Particular solutions in a notched quadrilateral

The vertices are A(0, 0), B(7, 2), C(5, 3) and D(4, 6), anticlockwise. Enclose the lowest eigenvalues of the continuum −∇² with hard walls.

Bounds are rounded outwards (lower ones down, upper ones up), and the relative error ε is rounded up.

In polar coordinates about a corner, with θ = 0 on the next side and continuous across the polygon, write [ν] = J_ν(1.34r) sin νθ. If ν is a multiple of 180°/angle, this vanishes on both adjacent sides. The sum u of the terms below solves −∇²u = 1.34²u exactly, and is fitted to be small on the walls. Every fit starts from an accurate finite-element estimate of the level.

corner | angle | terms | r, θ at (3.5, 2.5) | value there
A | 40.36° | 0.02[4.459] | 4.301, 19.6° | 0.008
B | 42.51° | none | 3.536, 18.4° | 0
C | 225° | 1.14[4/5] + 0.81[8/5] − 0.38[12/5] − 0.88[16/5] + 0.84[4] + 0.54[24/5] + 0.23[28/5] + 0.24[32/5] | 1.581, 90.0° | 0.994
D | 52.13° | none | 3.536, 25.6° | 0

side | u at its midpoint, corner by corner | proved bound on its size along the side
AB | 0.019 | 0.023
BC | −0.00136 | 0.0016
CD | −0.00149 | 0.0019
DA | 0.0095 | 0.014

On the disc of radius 1.4 about (3.5, 2.5), the angular mean of u is 1.002 J₀(1.34r), whose square integrates to 1.002²π×1.4²(J₀² + J₁²), with J₀ = 0.296 and J₁ = 0.582 at the rim. So ‖u‖ ≥ 1.62. Then ε = (wall maximum)√area/‖u‖ ≤ 0.023√14.5/1.62 ≤ 0.055, and Moler–Payne puts a level between 1.34²/(1 ± ε), in [1.70, 1.91]. It is λ₁, since finite elements prove λ₂ ≥ 3.62. Longer sums, with the wavenumber refitted, give:

terms | relative error ε | lower | upper | time
16 | 0.0071 | 1.794 | 1.820 | 0.1 s
24 | 0.0011 | 1.8050 | 1.8091 | 0.2 s
32 | 7.4×10⁻⁵ | 1.80695 | 1.80722 | 0.2 s
40 | 2.2×10⁻⁵ | 1.807046 | 1.807126 | 0.3 s
48 | 5.3×10⁻⁶ | 1.807076 | 1.807096 | 0.3 s

With one corner left out and all 32 terms placed at the others, ε is 0.15 without C (ν = 4/5), 0.00012 without B (ν = 4.234), 0.00010 without A (ν = 4.459) and 8.6×10⁻⁵ without D (ν = 3.453).

Higher levels are enclosed in the same way, and numbered by finite-element bounds on their neighbours.

level | the one before ≤ | the next ≥ | ε, 48 terms | enclosure
2 | 1.81 | 4.49 | 1.1×10⁻⁵ | 3.664043 to 3.664125
3 | 3.67 | 5.91 | 4.7×10⁻⁵ | 4.54902 to 4.54946
4 | 4.55 | 7.27 | 0.00013 | 6.0181 to 6.0198